A renormalized lower bound for a spin-½ chain with XXZ, ZXX, ZXZ and XX terms

Each site n ∈ ℤ has a spin ½, with Pauli matrices Xₙ, Yₙ, Zₙ, and

H = Σₙ [−XₙXₙ₊₁Zₙ₊₂ − ZₙXₙ₊₁Xₙ₊₂ + 0.5 ZₙXₙ₊₁Zₙ₊₂ − 0.75 XₙXₙ₊₁].

Bound the ground-state energy per site, e, by consistent marginals that a matrix-product tensor compresses.

Bounds are rounded outwards (lower ones down, upper ones up). Gaps come from the printed numbers.

Take the matrix-product state with A(↑) = [[12, 2], [−2, 3]] and A(↓) = [[−7, 4], [−4, −2]]. On the entries 11, 12, 22 of a symmetric M, its transfer map M → ΣAMAᵀ is [[193, −8, 20], [4, 30, −2], [20, 4, 13]], with leading eigenvalue 195.02. Contracting with the left and right fixed points [[0.901, −0.021], [−0.021, 0.099]] and [[0.901, 0.021], [0.021, 0.099]] (shown rounded) gives ⟨XₙXₙ₊₁Zₙ₊₂⟩ = 0.4344, ⟨ZₙXₙ₊₁Xₙ₊₂⟩ = 0.4344, ⟨ZₙXₙ₊₁Zₙ₊₂⟩ = −0.2608 and ⟨XₙXₙ₊₁⟩ = 0.6485, so e ≤ −1.4855. Bond dimension χ = 48 gives e ≤ −1.50170. The best product state found has −1.42157, which puts the correlation energy at about 0.08013. Gaps to −1.50170, in brackets below, are fractions of that.

Minimizing the energy over density matrices of a window whose left and right marginals agree gives e ≥ −2.143 on 3 sites (800%), −1.625 on 4 (154%), −1.5101 on 5 (10%), −1.5060 on 6 (5.4%) and −1.50211 on 7 (0.51%), the last in 2 s.

Beyond six sites, keep only ω = (1⊗W⊗1)ρ(1⊗W⊗1)ᵀ, of side 4χ², where W sends the inner spins to the product of their matrices: ↑↑ → [[140, 30], [−30, 5]], ↑↓ → [[−92, 44], [2, −14]], ↓↑ → [[−92, −2], [−44, −14]], ↓↓ → [[33, −36], [36, −12]], and so on. If R and L multiply in one more spin's matrix on the right and on the left, the next length's ω′ ⪰ 0 has tr_right ω′ = (1⊗R)ω(1⊗R)ᵀ and tr_left ω′ = (L⊗1)ω(L⊗1)ᵀ. The true state meets all these conditions whatever the tensor, so each entry below is a lower bound on e. A column ends when it stalls, closes the gap or grows costly.

sites | side of ρ | the tensor above | a χ = 3 tensor with energy −1.4936 | a χ = 4 tensor with energy −1.50136
8 | 256 | −1.5028 (1.4%), 0.2 s | −1.50230 (0.75%), 0.8 s | −1.50198 (0.35%), 5 s
12 | 4096 | −1.50269 (1.2%), 0.4 s | −1.50222 (0.65%), 2 s | −1.50183 (0.16%), 18 s
16 | 65536 | −1.50269 (1.2%), 0.6 s | −1.50221 (0.64%), 3 s | −1.50183 (0.16%), 31 s

Compression leaves a gap of 0.00013 at best in this table, 3.2 times smaller than the 0.00041 of seven full sites. A random χ = 2 tensor gives −1.5029 (1.5%) on 12 sites. Altogether −1.50183 ≤ e ≤ −1.50170. The lower bound comes from the table's entry for 16 sites and χ = 4, and the upper from the state with χ = 48, by separate certificates that are not printed.

uncertified mean | optimum on 16 sites, χ = 4 | a trial state of large χ
XₙXₙ₊₁Zₙ₊₂ | 0.4428 | 0.4425
ZₙXₙ₊₁Xₙ₊₂ | 0.4428 | 0.4425
ZₙXₙ₊₁Zₙ₊₂ | −0.2694 | −0.2692
XₙXₙ₊₁ | 0.6421 | 0.6428